Sum-rule bounds on the polarizability of PH₂F

PH₂F has the mirror plane yz, with z pointing from P to F and the PH₂ bisector tilted by ω from −z towards +y. It has P–H = 1.44 Å, P–F = 1.63 Å, ∠HPH = 91° and ω = 78°. Ĥ is the Coulomb Hamiltonian of 8 electrons (18 more are frozen) in 8 orbitals: 2a″² 9a′² 3a″² 10a′² of Hartree–Fock (RHF) in aug-cc-pVDZ, and the 4 virtual combinations spanning their coupled response to an electric field along x. Its rounded integrals define a finite-basis problem, not the continuum one. Energies are in Eh, with totals counted from E(RHF) = −441.358 Eh. The Fock levels are 2a″ −0.681 (84% on F), 9a′ −0.654 (71% on F), 3a″ −0.514 (55% on H), 10a′ −0.401 (78% on P), v₁ 0.144, v₂ 0.174, v₃ 0.398 and v₄ 0.463. Percentages are uncertified weights of orbitals on sets of like atoms and, below, of vectors in excitations i → a of the RHF determinant (only the largest are listed).

ψ is the lowest of 900 ¹A′ states (in Cs). An excited state n, at ω above it, has strength s = |⟨n|X|ψ⟩|², where X sums the electrons' coordinates. Bound α_xx = 2Σs/ω in atomic units, from the sums m_k = Σsωᵏ, which are expectation values in ψ, and a sharp floor under ω. Bounds are rounded outwards. Widths are taken from the printed bounds; other table entries, intermediate steps and diagnostics use unrounded values.

X takes ψ into 864 excited ¹A″ states, as 36% 3a″ → v₂, 34% 10a′ → v₁ and 9.9% 2a″ → v₄. The lowest (94% 10a′ → v₁) has ω ≥ Δ = 0.324. Both ψ and Δ come from an untimed diagonalization, and are then verified. The sums are m₀ = 6.18516, m₁ = 3.19208, m₂ = 1.81714 and m₃ = 1.13981. Putting every ω at Δ gives Unsöld's α_xx ≤ 2m₀/Δ = 12.370/0.324 ≈ 38.2. The mean is a₁ = m₁/m₀ = 0.51609, so by convexity α_xx ≥ 12.370/0.51609 ≈ 23.9. With the variance b₁² = m₂/m₀ − a₁² ≈ 0.02744, the worst case is a 2×2 matrix with elements a₁, b₁ and a* that has one level at Δ. That needs a* = 0.324 + 0.02744/(0.51609 − 0.324) ≈ 0.467, so α_xx ≤ 12.370/(0.51609 − 0.02744/0.4669) ≈ 27.1. From m₃ the true element is a₂ ≈ 0.6739, and 12.370/(0.51609 − 0.02744/0.6739) ≈ 26.02 is a lower bound again. In general the sums through m_2k fix k Lanczos steps, and α_xx = 2m₀/(a₁ − b₁²/(a₂ − b₂²/…)). As the derivatives of 1/ω alternate in sign, this is too low when cut off after a_k (Gauss), and too high when closed by the a* that puts a pole at Δ (Radau):
k | a_k | b_k | a* | α_xx ≥ | ≤ | width/middle
1 | 0.5161 | 0.1657 | 0.4669 | 23.9 | 27.1 | 13%
2 | 0.6739 | 0.2418 | 0.6063 | 26.02 | 26.41 | 1.5%
3 | 1.470 | 0.8069 | 1.078 | 26.16 | 26.28 | 0.46%
4 | 1.802 | 0.9479 | 1.565 | 26.213 | 26.252 | 0.15%
5 | 2.081 | 0.7737 | 1.485 | 26.2375 | 26.2473 | 0.037%
6 | 2.656 | 1.467 | 2.161 | 26.2421 | 26.2459 | 0.014%

The 6 steps take 6 ms. At k = 2, Gauss puts the rounded strengths 4.423 at 0.412 and 1.763 at 0.779, and Radau 1.857 at 0.324, 3.744 at 0.548 and 0.584 at 0.925. The uncertified spectrum's main lines are 1.09 at 0.324 (94% 10a′ → v₁), 3.02 at 0.440 (93% 3a″ → v₂) and 0.672 at 0.624 (94% 2a″ → v₂). Radau's pole at Δ gives 43% of its bound, and the real level 26% of α_xx. The upper side has 41% of the unrounded slack. The oscillator strengths sum to 2m₁ = 6.38, against 8 active electrons.

For comparison, coupled Hartree–Fock with all electrons and all of aug-cc-pVDZ gives α_xx = 28.2 (uncertified). At a frequency ν < 0.324, 2/ω becomes 1/(ω − ν) + 1/(ω + ν). At k = 6, the ν² coefficient of α_xx lies in [146.14, 146.71], and α_xx(ν) in:
ν | k = 1 | k = 2 | k = 6
0.097 | [24.8, 28.9] | [27.35, 27.99] | [27.710, 27.722]
0.19 | [27.7, 36.6] | [32.1, 34.4] | [33.27, 33.38]
0.29 | [35.0, 95.3] | [47.9, 78.1] | [59.0, 65.3]